Counting the levels of a Cornell potential with a softened coupling for strangeonium

In the continuum in three dimensions, H = −2∇² + V(r), in GeV and GeV⁻¹, for two quarks of mass 0.5, with V(r) = −0.6(1 − e^(−4r))/r + 0.16r. For E = 2.5, 2 and 1.5, limit the number N(ℓ) of levels below E with angular momentum ℓ, and the total Σ(2ℓ + 1)N(ℓ).

Limits and their constants are rounded outwards to the digits shown (lower ones down, upper ones up), before being turned into whole counts. The tables' limits and the percentages come from the printed numbers.

In t = ln r, N(ℓ) counts the levels of −d²/dt² − q below −λ², where λ = ℓ + ½ and q = r²(E − V)/2. At E = 2.5, q = 0.01r(30 + 125r − 8r² − 30e^(−4r)), which peaks at r ≈ 11 and vanishes at 15.9. As q ≤ 48.36 ≤ 7.5², only ℓ ≤ 6 can count (Hardy). Each nodal interval needs its own share of ∫q₊^p dt, where q₊ = max(q, 0) (Bargmann for p = 1, otherwise Glaser–Martin–Grosse–Thirring):
∫q₊ dt ≈ 55.511, times 1/2, gives N ≤ 27.76/λ
∫q₊² dt ≈ 1801.7, times 3/16, gives N ≤ 337.9/λ³
∫q₊⁴ dt ≈ 2902100, times 945/8192, gives N ≤ 334800/λ⁷
∫√q₊ dt ≈ 12.42496, times 2/π, gives N ≤ 7.91, as V is monotonic (Calogero–Cohn)
Solvable wells in t, with y ∝ r^b, give both limits. Morse's c + A(2y − y²) has ⌈(√A − √(λ² − c))/|b| − ½⌉ levels. A negative count means none. Interval arithmetic proves:
(a) Aimed at ℓ = 0, y = (r/10)² allows q ≥ 47(2y − y²), so N ≥ ⌈2.927 − λ/2⌉.
(b) Aimed at ℓ = 0, y = (r/11)^(3/2) allows q ≤ 49(2y − y²), so N ≤ ⌈25/6 − 2λ/3⌉.
The table has the three integral limits that depend on λ, which are to be rounded down, and the lettered ones, which are to be rounded up. Then come the range that all the limits prove, Calogero and Cohn's included, and the true N from a validated node count.
ℓ | p=1 | p=2 | p=4 | (a) | (b) | proved | N
0 | 55.6 | 2710 | 42900000 | 2.67 | 3.84 | 3–4 | 4
1 | 18.6 | 101 | 19600 | 2.17 | 3.17 | 3–4 | 3
2 | 11.2 | 21.7 | 549 | 1.67 | 2.50 | 2–3 | 3
3 | 7.94 | 7.89 | 52.1 | 1.17 | 1.84 | 2 | 2
4 | 6.17 | 3.71 | 8.96 | 0.67 | 1.17 | 1–2 | 1
5 | 5.05 | 2.04 | 2.20 | 0.17 | 0.50 | 1 | 1
6 | 4.28 | 1.24 | 0.69 | −0.33 | −0.16 | 0 | 0
The total, 62, is bracketed by 3 + 9 + 10 + 14 + 9 + 11 = 56 and 4 + 12 + 15 + 14 + 18 + 11 = 74. For ℓ ≤ 6, Bargmann alone allows 374, and all the integrals 161. Numerically, as λ rises from ½, N drops at λ ≈ 0.82, 2.60, 4.36 and 6.10. These have Σλ ≈ 13.88 and Σλ³ ≈ 328.0, which are 50% and 97% of their Lieb–Thirring limits, 27.76 and 337.9.

At E = 2, q = r(0.3 + r − 0.08r² − 0.3e^(−4r)), which peaks at r ≈ 8.5 and vanishes at 12.8. As q ≤ 25.68 ≤ 5.5², only ℓ ≤ 4 can count. The integrals are about 29.761, 511.67, 232050 and 9.1612, so N ≤ 14.89/λ, 95.94/λ³, 26770/λ⁷ and 5.84.
(a) Aimed at ℓ = 3, y = (r/8.5)² allows q ≥ −0.34 + 26(2y − y²), so N ≥ ⌈2.049 − √(λ² + 0.34)/2⌉.
(b) Aimed at ℓ = 0, y = (r/8.8)² allows q ≥ 25(2y − y²), so N ≥ ⌈2.000 − λ/2⌉.
(c) Aimed at ℓ = 0, y = (r/8.5)^(3/2) allows q ≤ 26(2y − y²), so N ≤ ⌈2.900 − 2λ/3⌉.
ℓ | p=1 | p=2 | p=4 | (a) | (b) | (c) | proved | N
0 | 29.8 | 768 | 3430000 | 1.66 | 1.75 | 2.57 | 2–3 | 3
1 | 9.93 | 28.5 | 1570 | 1.24 | 1.25 | 1.90 | 2 | 2
2 | 5.96 | 6.15 | 43.9 | 0.76 | 0.75 | 1.24 | 1–2 | 1
3 | 4.26 | 2.24 | 4.17 | 0.27 | 0.25 | 0.57 | 1 | 1
4 | 3.31 | 1.06 | 0.72 | −0.22 | −0.25 | −0.10 | 0 | 0
The total, 21, is bracketed by 2 + 6 + 5 + 7 = 20 and 3 + 6 + 10 + 7 = 26.

At E = 1.5, q = 0.01r(30 + 75r − 8r² − 30e^(−4r)), which peaks at r ≈ 6.4 and vanishes at 9.76. As q ≤ 11.68 ≤ 3.5², only ℓ ≤ 2 can count. The integrals are about 13.7822, 107.362, 10043 and 6.3022, so N ≤ 6.892/λ, 20.14/λ³, 1159/λ⁷ and 4.02.
(a) Aimed at ℓ = 0, y = (r/6.7)² allows q ≥ 11(2y − y²), so N ≥ ⌈1.158 − λ/2⌉.
(b) Aimed at ℓ = 0, y = (r/6.4)^(3/2) allows q ≤ 12(2y − y²), so N ≤ ⌈1.810 − 2λ/3⌉.
ℓ | p=1 | p=2 | p=4 | (a) | (b) | proved | N
0 | 13.8 | 162 | 149000 | 0.90 | 1.48 | 1–2 | 2
1 | 4.60 | 5.97 | 67.9 | 0.40 | 0.81 | 1 | 1
2 | 2.76 | 1.29 | 1.90 | −0.10 | 0.15 | 0–1 | 1
The total, 10, is bracketed by 1 + 3 = 4 and 2 + 3 + 5 = 10.